Slowest relaxation of a stirred mixture of 5 species

N particles react by
2A ⇌ A + B, k = 1 forward, 2 back
A + B ⇌ 2B, k = 1 forward, 2 back
A + D ⇌ B + E, k = 1 forward, 4 back
A + E ⇌ B + E, k = 1 forward, 2 back
A + E ⇌ 2C, k = 2 forward, 1 back
B + D ⇌ B + E, k = 2 forward, 4 back
2D ⇌ D + E, k = 2 forward, 4 back
2D ⇌ 2E, k = 2 forward, 8 back
at rates k·nn′/N, or k·n(n − 1)/N for like reactants. Bound the master equation's least nonzero decay rate Δ, over all compositions, as N → ∞.

All bounds are rounded outwards (lower ones down, upper ones up). The percentage width comes from the printed bounds.

Write dp/dt = −Hp/N. Detailed balance holds at A:B:C:D:E = 2:1:2:2:1, so H is similar to a sum of positive terms hᵢⱼ, one for each pair of particles. It conserves n(C) + 2n(D) + 2n(E). Two particles: H = [[2,−2,0], [−2,3,−4], [0,−1,4]] on AA,AB,BB; H = [[1,0,0,−4,0], [0,3,0,−2,−2], [0,0,2,−4,0], [−1,−1,−2,10,0], [0,−2,0,0,2]] on AD,AE,BD,BE,CC; H = [[8,−4,−16], [−4,4,0], [−4,0,16]] on DD,DE,EE; and H = 0 on any other pair. So a pair term has norm at most 21.212.

Upper bounds. The fractions obey a′ = −a² + ab − ad − 3ae + 2b² + 6be + c², b′ = a² − ab + ad + ae − 2b² − 6be, c′ = 4ae − 2c², d′ = −ad − 2bd + 8be − 6d² + 4de + 16e², e′ = ad − 2ae + 2bd − 8be + c² + 6d² − 4de − 16e². Near an equilibrium, linear observables are eigenfunctions up to an error of order 1/√N, so each nonzero eigenvalue x of the linearized dynamics is at least Δ. Among the species present, its matrix is minus the Jacobian. For absent species it is instead minus the rate matrix of one such particle in that background, which counts as lost when a reaction leaves two of them. A search for equilibria with low x gave these examples. By composition A:B:C:D:E,
2:1:0:0:0 has [[3,−6,0,0,0], [−3,6,0,0,0], [0,0,0,0,0], [0,0,0,4,−8], [0,0,0,−4,12]]/3, x²(x − 3)(9x² − 48x + 16) = 0, so Δ ≤ (8 − 4√3)/3 ≤ 0.3573.
0:0:0:2:1 has [[5,−6,0,0,0], [−3,6,0,0,0], [0,0,0,0,0], [0,0,0,20,−40], [0,0,0,−20,40]]/3, x²(x − 20)(3x² − 11x + 4) = 0, so Δ ≤ (11 − √73)/6 ≤ 0.4094.
72:36:12:2:1 has [[113,−222,−24,72,0], [−111,222,0,−72,144], [−4,0,48,0,−288], [2,−4,0,164,−328], [0,4,−24,−164,472]]/123, x²(206763x³ − 1712939x² + 3768064x − 1757840) = 0, so Δ ≤ 0.6366.
2:1:2:2:1 has [[4,−6,−2,1,0], [−3,6,0,−1,2], [−2,0,4,0,−4], [1,−2,0,12,−24], [0,2,−2,−12,26]]/4, x²(16x³ − 208x² + 583x − 420) = 0, so Δ ≤ 1.152.
2:1:4:8:4 has [[23,−30,−8,2,0], [−15,30,0,−2,4], [−16,0,16,0,−8], [8,−16,0,84,−168], [0,16,−8,−84,172]]/19, x²(6859x³ − 117325x² + 356896x − 253776) = 0, so Δ ≤ 1.054.

Lower bounds. H² sums products of pair terms that coincide (≥ 0), share one particle (T) or are disjoint (R ≥ 0). If T + tR ≥ κH for n particles and some fixed t, averaging over the n-subsets of N particles gives T + tR(n − 3)/(N − 3) ≥ κH(N − 2)/(n − 2). For large N the left side is at most H², so Δ ≥ κ/(n − 2). For n = 3, κ is the least generalized eigenvalue away from the zero mode. On the worst classes of connected states on which H acts, leaving out repeated spectra:
AAA,AAB,ABB,BBB: H = [[6,−4,0,0], [−6,8,−8,0], [0,−4,10,−12], [0,0,−2,12]], T = [[36,−36,24,0], [−54,78,−96,72], [18,−48,102,−180], [0,6,−30,108]], (κ − 3)(2κ − 15)(κ − 12) = 0, κ = 3
AAC,ABC,BBC: H = [[2,−2,0], [−2,3,−4], [0,−1,4]], T = [[0,0,0], [0,0,0], [0,0,0]], κ² = 0, κ = 0
AAD,AAE,ABD,ABE,ACC,BBD,BBE,BCC: H = [[4,0,−2,−4,0,0,0,0], [0,8,0,−4,−2,0,0,0], [−2,0,6,−4,0,−4,−8,0], [−2,−4,−2,16,0,0,−8,−2], [0,−4,0,0,2,0,0,0], [0,0,−1,0,0,8,−8,0], [0,0,−1,−2,0,−4,24,0], [0,0,0,−2,0,0,0,2]], T = [[10,8,−10,−28,0,0,48,8], [4,50,4,−60,−10,0,24,8], [−10,8,26,−20,0,−12,−88,8], [−14,−60,−10,162,6,32,−224,−26], [0,−20,0,12,4,0,0,0], [0,0,−3,16,0,56,−152,0], [6,6,−11,−56,0,−76,384,2], [4,8,4,−26,0,0,8,0]], 72κ⁷ − 2330κ⁶ + 22481κ⁵ − 54523κ⁴ − 184222κ³ + 799603κ² − 153117κ − 1213200 = 0, κ = −2.962
ACD,ACE,BCD,BCE,CCC: H = [[1,0,0,−4,0], [0,3,0,−2,−6], [0,0,2,−4,0], [−1,−1,−2,10,0], [0,−2,0,0,6]], T = [[0,0,0,0,0], [0,8,0,0,−24], [0,0,0,0,0], [0,0,0,0,0], [0,−8,0,0,24]], κ³(κ − 4) = 0, κ = 0
ADD,ADE,AEE,BDD,BDE,BEE,CCD,CCE: H = [[10,−4,−16,0,−4,0,0,0], [−4,8,0,0,−2,−8,−2,0], [−4,0,22,0,0,−4,0,−2], [0,0,0,12,−8,−16,0,0], [−2,−1,0,−8,16,−8,0,0], [0,−1,−2,−4,−2,36,0,0], [0,−2,0,0,0,0,2,0], [0,0,−4,0,0,0,0,2]], T = [[34,−24,−128,16,−52,128,8,32], [−24,42,8,40,2,−248,−10,0], [−32,2,214,16,20,−180,0,−38], [8,20,32,104,−96,−320,0,0], [−26,1,40,−96,188,−248,0,0], [16,−31,−90,−80,−62,844,2,2], [8,−10,0,0,0,16,0,0], [16,0,−76,0,0,8,0,4]], κ = −5.573
That proves nothing.
For n = 4, t = 1, κ is the least generalized eigenvalue away from the zero mode. On the worst classes of connected states on which H acts:
AAAA,AAAB,AABB,ABBB,BBBB: H = [[12,−6,0,0,0], [−12,15,−12,0,0], [0,−9,18,−18,0], [0,0,−6,21,−24], [0,0,0,−3,24]], T + R = [[168,−132,64,0,0], [−264,330,−328,192,0], [96,−246,444,−588,384], [0,48,−196,510,−912], [0,0,16,−114,528]], (κ − 6)(κ − 14)(κ − 22)(κ − 30) = 0, κ = 6
AAAC,AABC,ABBC,BBBC: H = [[6,−4,0,0], [−6,8,−8,0], [0,−4,10,−12], [0,0,−2,12]], T + R = [[36,−36,24,0], [−54,78,−96,72], [18,−48,102,−180], [0,6,−30,108]], (κ − 3)(2κ − 15)(κ − 12) = 0, κ = 3
the 11 states connected to AAAD: κ = −2.221
the 8 states connected to AACD: 72κ⁷ − 2906κ⁶ + 41697κ⁵ − 261507κ⁴ + 675098κ³ − 317329κ² − 829981κ + 399300 = 0, κ = −0.9769
the 14 states connected to AADD: κ = −3.805
the 8 states connected to ACDD: κ = −3.816
the 11 states connected to ADDD: κ = −1.823
That proves nothing.

Lower bounds on Δ as n grows. Knabe's version uses only the n-particle gap ε and the pair term's norm, and the other columns are κ/(n − 2):
n | largest matrix | gap ε of H ≥ | Knabe (ε − 21.212)/(n − 2) | t = 0 | t = 1 | t = 100 | seconds
3 | 8 | 0.8031 | none | fails (≈ −5.6) | fails (≈ −5.6) | fails (≈ −5.6) | 0.03
4 | 14 | 1.964 | none | fails (≈ −2.5) | fails (≈ −1.9) | fails (≈ −1.9) | 0.05
5 | 20 | 2.48 | none | fails (≈ −1.5) | fails (≈ −0.92) | fails (≈ −0.21) | 0.05
7 | 40 | 3.325 | none | fails (≈ −0.61) | fails (≈ −0.30) | 0.160 | 0.1
10 | 91 | 4.474 | none | fails (≈ −0.32) | fails (≈ −0.062) | 0.296 | 0.4
15 | 240 | 6.312 | none | fails (≈ −0.087) | 0.0967 | 0.331 | 2

So 0.331 ≤ Δ ≤ 0.3573, a width of 7.4% of the upper bound. A worst state (uncertified) at n = 15, t = 100 has mean composition 61:31:3:4:1%, against 67:33:0:0:0% for the best equilibrium above.